Delsarte–Yudin and Cohn–Woo three-point bounds for 31 particles on the sphere S¹⁰ with the Riesz repulsion 1/r⁶

N = 31 classical particles lie on the unit sphere in ℝ¹¹, and r is the chord between two. The energy E sums 1/r⁶ over all 465 pairs, and E₀ is its minimum.

Bounds are rounded outwards (lower ones down, upper ones up). The percentages that pairs and triples leave or close come from the printed bounds, and shares of the slack are rounded so that they add up.

With t = x·y = 1 − r²/2, a pair has f(t) = 1/(2 − 2t)³. The zonal polynomials of S¹⁰ are P₁ = t, P₂ = (11t² − 1)/10, P₃ = (13t³ − 3t)/10, P₄ = (65t⁴ − 26t² + 1)/40, … By the addition theorem, each structure factor S_k = 1 + (2/31) Σ_pairs P_k(t) is a sum of squares. For h = Σ c_k P_k,
E = 480.5 c₀ − 15.5 h(1) + Σ_pairs (f − h) + 15.5 Σ_(k≥1) c_k S_k,
so E₀ ≥ 480.5 c₀ − 15.5 h(1) if h ≤ f and c₁, c₂, … ≥ 0.

Where should h touch f? The uniform moments are ⟨t^j⟩ = 0, 1/11, 0, 3/143, … If S₁ to S_m vanished, a particle's 30 partners would have Σ t^j = 31⟨t^j⟩ − 1 = −1, 20/11, −1, −50/143, … up to j = m. Rule m, the Gauss or Radau quadrature for these sums, puts w partners at each root t of a polynomial. As f's derivatives are nonnegative, its Hermite interpolant there is an h ≤ f. Each has c_k ≥ 0, and proves E₀ ≥ 15.5 Σ w f. The last column is the rule's own 1 + Σ w P_(m+1)(t), which no real configuration can make negative. All entries are calculated from the unrounded t and w.
m | polynomial | t (w) | f(t) | lower bound | S_(m+1)
1 | 30t + 1 | −1/30 (30) | 0.1133 | 52.6 | −2.0
2 | (t + 1)(319t − 9) | −1 (1.8), 0.028 (28.2) | 0.01563, 0.1362 | 59.97 | −1.0
3 | 209t² + 110t − 9 | −0.598 (4.71), 0.072 (25.29) | 0.03062, 0.1564 | 63.53 | 1.6
At m = 4, the rule has a root outside (−1, 1). Rule 3 has S₅ = 1.4, S₆ = 0.71, S₇ = 0.94, S₈ = 1.1, S₉ = 1.0, and nothing negative up to k = 16, so by duality those degrees add nothing.

For an explicit h of degree 3, round the nodes to −0.6, −0.6, 0.1, 0.1 (doubled where h is tangent). Calculated unrounded and shown to 4 decimals, f's divided differences are
order 0: 0.0305, 0.0305, 0.1715, 0.1715
order 1: 0.0572, 0.2014, 0.5716
order 2: 0.2059, 0.5289
order 3: 0.4614
h = 0.0305 + 0.0572(t + 0.6) + 0.2059(t + 0.6)² + 0.4614(t + 0.6)²(t − 0.1)
= 0.1224 + 0.415t + 0.7134t² + 0.4614t³
= 0.1872 + 0.5215 P₁ + 0.6485 P₂ + 0.3549 P₃.
Here f − h = (t + 0.6)²(t − 0.1)² f⁽⁴⁾(ξ)/24 ≥ 0, h(1) = 1.712 and E₀ ≥ 63.4.

Could real particles follow rule 3? Call its shells A, B. The polynomials ℓ_a = Σ ℓ_ak P_k that are 1 on shell a and 0 on the others are 0.1074 − 1.4919 P₁, 0.8926 + 1.4919 P₁. Sums of their products would be uniform averages, so a pair in shell c, at t, would carry 31 Σ ℓ_ak ℓ_bk P_k(t)/n_k − ℓ_a(1)δ_bc − ℓ_b(1)δ_ac triangles with the other sides a and b, where n_k = 1, 11 counts harmonics. The table uses the unrounded t and ℓ.
ab on c | Gram determinant | count
AA on A | −0.502 | −0.626
AB on A | 0.33 | 4.34
BB on A | 0.625 | 20.947
AA on B | 0.33 | 0.809
AB on B | 0.625 | 3.904
BB on B | 0.985 | 20.382
The count is negative for AA on A. About one particle, each of its B partners would see others at azimuthal cosines −0.607 (×3.904), 0.067 (×20.382), so (from the unrounded values) their structure factors on S⁹ would start 0, 0, 0.18, 1.52, 1.35, 0.69.

For three distinct particles x, y, z let u = x·y, v = x·z, p = y·z − uv and q = (1 − u²)(1 − v²). The zonal polynomials of the azimuths about x become Q₀ = 1, Q₁ = p, Q₂ = (10p² − q)/9, Q₃ = (4p³ − pq)/3, Q₄ = (56p⁴ − 24p²q + q²)/33, Q₅ = (224p⁵ − 140p³q + 15pq²)/99, … Averaged over triples, M_k[i, j] = 29⟨u^i v^j Q_k⟩ + ⟨u^(i+j) (1 − u²)^k⟩ is positive semidefinite, by the same addition theorem, and the Gram determinant requires q ≥ p². A semidefinite program adds this up to total degree D, and interval arithmetic verifies its bound.
D | moments | nearest shells t (w) with w > 0.06, uncertified | lower bound | seconds
6 | 22 | −1 (0.2), −0.57 (4.5), 0.01 (8.6), 0.1 (16.7) | 63.87 | 0.2
8 | 40 | −0.68 (2.6), −0.33 (3.7), 0.08 (23.2), 0.34 (0.4) | 65.003 | 0.3
10 | 66 | −0.74 (0.8), −0.55 (3.3), −0.1 (6.7), 0.11 (18.7), 0.3 (0.4) | 65.184 | 0.3
12 | 101 | −0.57 (4.5), −0.0001 (14.7), 0.16 (10.7) | 65.223 | 4.6
14 | 146 | −1 (0.1), −0.57 (4.6), 0 (14.5), 0.15 (10.9) | 65.228 | 10
16 | 203 | −1 (0.1), −0.57 (4.6), 0 (14.5), 0.15 (10.9) | no gain | 11

The best of 1000 numerical descents has, numerically, 8 kinds of site, with t from −0.741 to 0.210. Its verified energy gives 65.228 ≤ E₀ ≤ 65.729. Pairs alone leave 3.3% of the upper bound. Triples close 15.5% of that at D = 6, 67.0% at D = 8, 75.2% at D = 10, 77.0% at D = 12, 77.2% at D = 14 and 77.2% at D = 16, leaving 0.76%.

At D = 8 the gain over pairs (uncertified) falls to 38% without M₀, 24% without M₁ and 70% without M₂. It stays above 95% without any one of q ≥ p², M₃ and M₄. At D = 14, S₁ to S₅ are 0, 0.0036, 0.15, 1.5, 1.2 in the relaxed optimum (where 0 means under 10⁻⁴) and 8.4×10⁻⁵, 0.0069, 0.18, 1.5, 1.1 in the trial. On the trial, the certificate's slack comes from penalized triangles (74%), M₂ (15%) and smaller terms (11%). No pair's slack can exceed the gap, so interval bounds on it show that a ground state has every r ≥ 0.68.